Certified correlations of the spin-(1, 1, ½) Heisenberg chain of linked triangles

Each cell n ∈ ℤ has spins aₙ, bₙ and cₙ of lengths 1, 1 and ½ (ħ = 1), and

H = Σₙ [aₙ·bₙ + bₙ·cₙ + aₙ·cₙ + cₙ·aₙ₊₁].

Bound the mean of O = aₙ·cₙ, averaged over n, in every ground state, and then other correlations.

Bounds, including those on probabilities, are rounded outwards (lower ones down, upper ones up). Widths and probabilities come from the printed bounds.

The spectrum of O runs from −1 to 0.5. A matrix-product state of bond dimension χ = 48 has energy at most U = −2.6927 per cell. A ground state of H is a trial state for H + tΣₙO, so if that operator's energy is at least L(t), then t⟨O⟩ ≥ L(t) − U.

For t = 0.25, that operator is the sum of the translates of

K = a₂·b₂ + b₂·c₂ + 1.25 a₂·c₂ + 0.6 c₁·a₂ + 0.4 c₂·a₃.

The lowest sectors of K begin at −2.718 for total spin 0, −2.7793 for 1 and −2.421 for 2. So ⟨O⟩ ≥ (−2.780 + 2.6927)/0.25 ≥ −0.350.

For t = −0.5, take

K = a₂·b₂ + b₂·c₂ + 0.5 a₂·c₂ + 0.42 c₁·a₂ + 0.58 c₂·a₃.

The lowest sectors of K begin at −2.670 for total spin 0, −2.886 for 1 and −2.144 for 2. So ⟨O⟩ ≤ (−2.886 + 2.6927)/(−0.5) ≤ 0.387.

Averaged over translations, any state's density matrix on the consecutive sites b₁, c₁, a₂, b₂, c₂, a₃, b₃, c₃ (written b₁…c₃) has equal marginals on its first and last five spins. Minimizing the energy over all such matrices, at round values of t picked with hindsight from the optimization below, gives:

t | L(t) | ⟨O⟩
−0.5 | −2.843 | ≤ 0.301
−0.2 | −2.7515 | ≤ 0.294
−0.1 | −2.7295 | ≤ 0.368
0.1 | −2.7044 | ≥ −0.117
0.2 | −2.7046 | ≥ −0.060
0.5 | −2.793 | ≥ −0.201

With t optimized for each side, and shown rounded, the interval closes as follows. Each row rests on separate certificates, which are not printed. At infinite t, H drops out, which leaves a bound on O alone, such as an end of its spectrum. Widths are fractions of the operator's spectral range.

best cluster tried of each length, by L(0) | L(0) | best t (lower, upper) | ⟨O⟩ | width | time
c₁…c₂ | −3.00001 | 0.447, −∞ | −0.452 to 0.5 | 63% | 0.08 s
c₁…a₃ | −2.760 | 0.297, −0.58 | −0.339 to 0.385 | 48% | 0.1 s
a₁…c₂ | −2.760 | 0.317, −0.58 | −0.327 to 0.384 | 47% | 0.2 s
a₁…a₃ | −2.725 | 0.2107, −0.42 | −0.133 to 0.320 | 30% | 0.5 s
b₁…c₃ | −2.714 | 0.20, −0.2905 | −0.060 to 0.285 | 23% | 2 s

Without any U, b₁…c₃ allows −1 to 0.5; with U = −1.62499 (χ = 1), −1 to 0.5; with U = −2.566 (χ = 2), −0.448 to 0.463; with U = −2.667 (χ = 4), −0.167 to 0.352; with U = −2.6867 (χ = 8), −0.088 to 0.305.

The same method bounds other means. The last two columns, from the density matrix that gives L(0) and from the trial state, are uncertified.

operator | spectral range | proved on b₁…c₃ | width | at L(0) | trial state
aₙ·bₙ | 3 | −1.693 to −1.497 | 6.5% | −1.602 | −1.594
bₙ·cₙ | 1.5 | −0.568 to −0.262 | 20% | −0.418 | −0.396
aₙ·cₙ | 1.5 | −0.060 to 0.285 | 23% | 0.129 | 0.119
cₙ·aₙ₊₁ | 1.5 | −0.895 to −0.734 | 11% | −0.822 | −0.821
(aₙ·bₙ)² | 3 | 2.508 to 3.080 | 19% | 2.807 | 2.785
bₙ·aₙ₊₁ | 3 | 0.155 to 0.605 | 15% | 0.390 | 0.357
cₙ·bₙ₊₁ | 1.5 | 0.348 to 0.489 | 9.4% | 0.438 | 0.431
aₙ·aₙ₊₁ | 3 | −0.406 to 0.155 | 19% | −0.121 | −0.100
bₙ·bₙ₊₁ | 3 | −0.818 to −0.296 | 17% | −0.612 | −0.518

These averages over n have consequences. The spins aₙ and bₙ are entangled for at least some n, as −1.497 < −1, the limit for separable states. The spins bₙ and cₙ add up to ½ with mean probability 50.8 to 71.2%. The spins aₙ and cₙ add up to ½ with mean probability 14.3 to 37.4%. The spins cₙ and aₙ₊₁ are entangled for at least some n, as −0.734 < −0.5. The signs of ⟨aₙ·cₙ⟩ and ⟨aₙ·aₙ₊₁⟩ stay open.